A static Holstein distortion of the spinless t–V model on a chain with four-rings and eight sites per cell at n = 3/8

Spinless fermions move on an infinite one-dimensional lattice with sites A, B, C, D, E, F, G and L in each cell. Each cell's bonds, with the far end's cell offset in brackets, are of three types:
  α: A–D, E–L
  β: A–L, D–E, E–D(1), L–A(1)
  γ: B–D, C–D, F–L, G–L
Coordination numbers are 3 for A and E, 1 for B, C, F and G, and 5 for D and L.

  H = Σ_bonds [−t T_ij + V n_i n_j],

with T_ij = c†_i c_j + h.c. and n_i = c†_i c_i. Here t = 1 and V = 3. There are n = 3/8 fermions per site, or 3 per cell, and e is the ground-state energy per site. A static distortion adds u n_i to H on A, and subtracts it on E, at an elastic cost Ku² per site, with |u| ≤ 4. For which K does the minimum of Φ = e(u) + Ku² provably lie at u ≠ 0, and where?

Bounds on e, Φ and |u| are rounded outwards (lower ones down, upper ones up), and the limits on K down. Gaps come from the printed numbers.

Lower bounds come from Anderson's argument. In a symmetry-averaged state equivalent terms have equal means, so one cell of H − μ Σ n_i has the same mean as any cluster operator h with the same total coefficient for each type of term. That mean is at least the lowest level of h over all particle numbers. The equivalent sites are A ~ E, B ~ C ~ F ~ G and D ~ L. At u ≠ 0 only the symmetries that keep the distortion count, so some types split. The coefficients are optimized on the sites A0 B0 D0 E0 F0 L0, and then on A0 D0 E0 F0 G0 L0 A1 B1 C1 D1 E1 L1 D2, there with T_ij and n_i n_j allowed on further pairs, in 7 s a point. Sites are named by position, so B1 is site B of cell 1. Upper bounds are from matrix-product states of bond dimension up to 56. The gap between the two is given relative to the energy 0.8673 that the undistorted trial state gains over uncorrelated sites, filled at random. At u = 0 these have energy 0.5273.

At u = 0, with sites numbered from 1 as listed, the coefficients on six sites, at μ = 1.15, round to
  h = −2(T_13 + T_46)/2 − 4(T_16 + T_34)/2 − 4(T_23 + T_56)/2 + 6(n_1 n_3 + n_4 n_6)/2 + 12(n_1 n_6 + n_3 n_4)/2 + 12(n_2 n_3 + n_5 n_6)/2 − 2.3(n_1 + n_4)/2 − 4.6(n_2 + n_5)/2 − 2.3(n_3 + n_6)/2.
With 0, 1, 2, … fermions the lowest levels are about 0.00, −4.99, −8.593, −8.33, −8.596, 5.41, 20.80. The proved minimum gives e ≥ [−8.5956 + 1.15 × 3]/8 = −0.6432. A separate certificate, not shown, has less rounded coefficients, and its own minimum over all particle numbers gives −0.6429.

At u = 2, the coefficients on six sites, at μ = 0.61, round to
  h = −T_13 − 2 T_16 − 2 T_23 − 2 T_34 − T_46 − 2 T_56 + 3 n_1 n_3 + 6 n_1 n_6 + 6 n_2 n_3 + 6 n_3 n_4 + 3 n_4 n_6 + 6 n_5 n_6 + 1.39 n_1 − 2.61 n_4 − 1.22 n_2 − 0.61 n_3 − 1.22 n_5 − 0.61 n_6.
The levels are about 0.00, −4.71, −7.263, −7.259, −5.42, 9.10, 25.12. The proved minimum gives e ≥ [−7.2627 + 0.61 × 3]/8 ≥ −0.6791.

The table's other lower bounds, including all those on 13 sites, come from separate certificates that are not shown. Unless stated otherwise, what follows uses the better lower bound in each row.
u | lower bound, 6 sites | lower bound, 13 sites | upper bound | gap
0 | −0.6429 | −0.3704 | −0.3400 | 3.5%
0.25 | −0.6433 | −0.3710 | – | –
0.5 | −0.6446 | −0.3733 | −0.3452 | 3.2%
1 | −0.6505 | −0.3902 | −0.3567 | 3.9%
1.5 | −0.6619 | −0.4134 | −0.3775 | 4.1%
2 | −0.6791 | −0.4445 | −0.4249 | 2.3%
2.5 | −0.7023 | −0.4861 | −0.4817 | 0.51%
3 | −0.7314 | −0.5418 | −0.5394 | 0.28%
4 | −0.8056 | −0.6586 | – | –

The lattice distorts if some trial state has Φ below the lower bound at u = 0:
  u = 0.5: −0.3452 is too high
  u = 1: −0.3567 is too high
  u = 1.5: (−0.3704 + 0.3775)/1.5² proves it for K < 0.003
  u = 2: (−0.3704 + 0.4249)/2² proves it for K < 0.013
  u = 2.5: (−0.3704 + 0.4817)/2.5² proves it for K < 0.017
  u = 3: (−0.3704 + 0.5394)/3² proves it for K < 0.018
So u ≠ 0 for every K < 0.018. The bound from six sites would prove nothing. If the trial energy at u = 0 were exact, the limit would be 0.022.

A symmetry reverses u, and e is concave in u since H is linear in it. So between grid points e lies above the chords of the lower bounds. At K = 0.015 the best trial state has Φ ≤ −0.5394 + 0.015 × 3² ≤ −0.4044.
range of u | slope of the chord | Φ is at least | verdict
0 to 0.25 | −0.0024 | −0.3705 | excluded
0.25 to 0.5 | −0.0092 | −0.3702 | excluded
0.5 to 1 | −0.0338 | −0.3752 | excluded
1 to 1.5 | −0.0464 | −0.3797 | excluded
1.5 to 2 | −0.0622 | −0.3845 | excluded
2 to 2.5 | −0.0832 | −0.3924 | excluded
2.5 to 3 | −0.1114 | −0.4068 | possible
3 to 4 | −0.1168 | −0.4188 | possible
Solving for the crossings, and rounding outwards, leaves 2.89 ≤ |u| ≤ 4.

At K = 0.01, u = 3 gives Φ ≤ −0.4494, which leaves 2.95 ≤ |u| ≤ 4. At K = 0.03, u = 0 gives Φ ≤ −0.3400, which leaves |u| ≤ 1.68. At K = 0.09, u = 0 gives Φ ≤ −0.3400, which leaves |u| ≤ 0.66.